Two electrons in a quartic double well, in one dimension

Two electrons (ħ = m = 1) move in the continuum on the whole line, in the potential v(x) = 0.25x⁴ − x² + 0.1x. They have the softened Coulomb repulsion w(r) = 0.5/√(r² + 1). E is the lowest singlet, and E′ the lowest triplet.

Bounds, including those on v, orbital energies and Onsager's cost, are rounded outwards (lower ones down, upper ones up); a tiny safety margin can shift even round values. Gaps and the percentage recovered come from the printed numbers.

Cutting the line at ±4 with Neumann conditions can only lower E, and v ≥ 47.599 outside. With one or two electrons out there, their repulsion dropped and the rest bounded as below, the energy is at least −0.332 + 47.599 = 47.267 or 2 × 47.599 = 95.198. So a lower bound for |x| < 4 holds on the whole line, up to 47.267.

Inside the cuts, orbitals 1 to 3 have energies of at least −0.332, 0.071, 1.225. Dropping w gives E ≥ −2 × 0.332 = −0.664.

Onsager: w is positive definite, so the two electrons with countercharges 1 and 0.8 at −1.25 and 0.5 have energy ≥ 0, self-terms included. In place of their repulsion, v gains w(|x + 1.25|) + 0.8w(|x − 0.5|), at a cost of ½(2 + 1² + 0.8²)w(0) + 0.8w(1.75) ≤ 1.109. The new levels inside the cuts give E ≥ 2 × 0.308 − 1.109 = −0.493, recovering 50% of w's effect (about 0.343).

A preliminary trial state gives E ≤ −0.32. Bazley's inequality w ≥ P[P(w + c)⁻¹P]⁻¹P − c holds for any projection P and shift c > 0. If P keeps the orbital products with energy under the cutoff −0.32 + c, all others stay at or above −0.32, and a finite matrix gives the bound. For the orbitals (1,1) alone, ⟨w⟩ ≈ 0.358 would become 1/1.567 − 0.3 ≈ 0.338 at c = 0.3. The cutoff −0.02 keeps (1,1) and (1,2), where 1/(w + 0.3) ≈ [[1.567, −0.140], [−0.140, 1.550]]. From unrounded entries and orbital energies, H becomes [[−0.319, 0.058], [0.058, 0.091]], which gives −0.328. The final trial state's main configurations in the first eight orbitals have these uncertified weights.
orbitals | energy | in that matrix's lowest state | in the final trial state
(1,1) | −2 × 0.332 = −0.664 | 0.9809 | 0.9703
(1,2) | −0.332 + 0.071 = −0.261 | 0.0191 | 0.0185
(2,2) | 2 × 0.071 = 0.142 | left out | 0.0102
(1,3) | −0.332 + 1.225 = 0.893 | left out | 0.0008
all others | – | under 0.0005 | 0.0002

Rayleigh–Ritz with walls at ±4 gives upper bounds, and gaps are relative to w's effect, 0.343.
c | cutoff | Neumann states | lower | upper | gap | time
0.3 | −0.02 | 2 | −0.328 | −0.310 | 5.2% | 20 ms
2 | 1.68 | 5 | −0.32082 | −0.32006 | 0.22% | 20 ms
7 | 6.68 | 16 | −0.320559 | −0.320543 | 0.0047% | 20 ms
So −0.320559 ≤ E ≤ −0.320543. The trial state has ⟨w⟩ ≈ 0.324 and largest natural occupations 1.976, 0.024, under 0.001, under 0.001.

The same method encloses the other state.
state | bound without w (inside the cuts) | main orbitals and weight | lower | upper | minus E
lowest triplet | −0.261 | (1,2), over 99% | −0.0399424 | −0.0399379 | [0.2806006, 0.2806211]

Other repulsions give:
w | E | E′ − E
0.05/√(r² + 1) | [−0.62662, −0.62661] | [0.38932, 0.38934]
0.125/√(r² + 1) | [−0.57371, −0.57369] | [0.36959, 0.36962]
0.25/√(r² + 1) | [−0.48715, −0.48714] | [0.33809, 0.33811]
0.75/√(r² + 1) | [−0.16314, −0.16313] | [0.23101, 0.23103]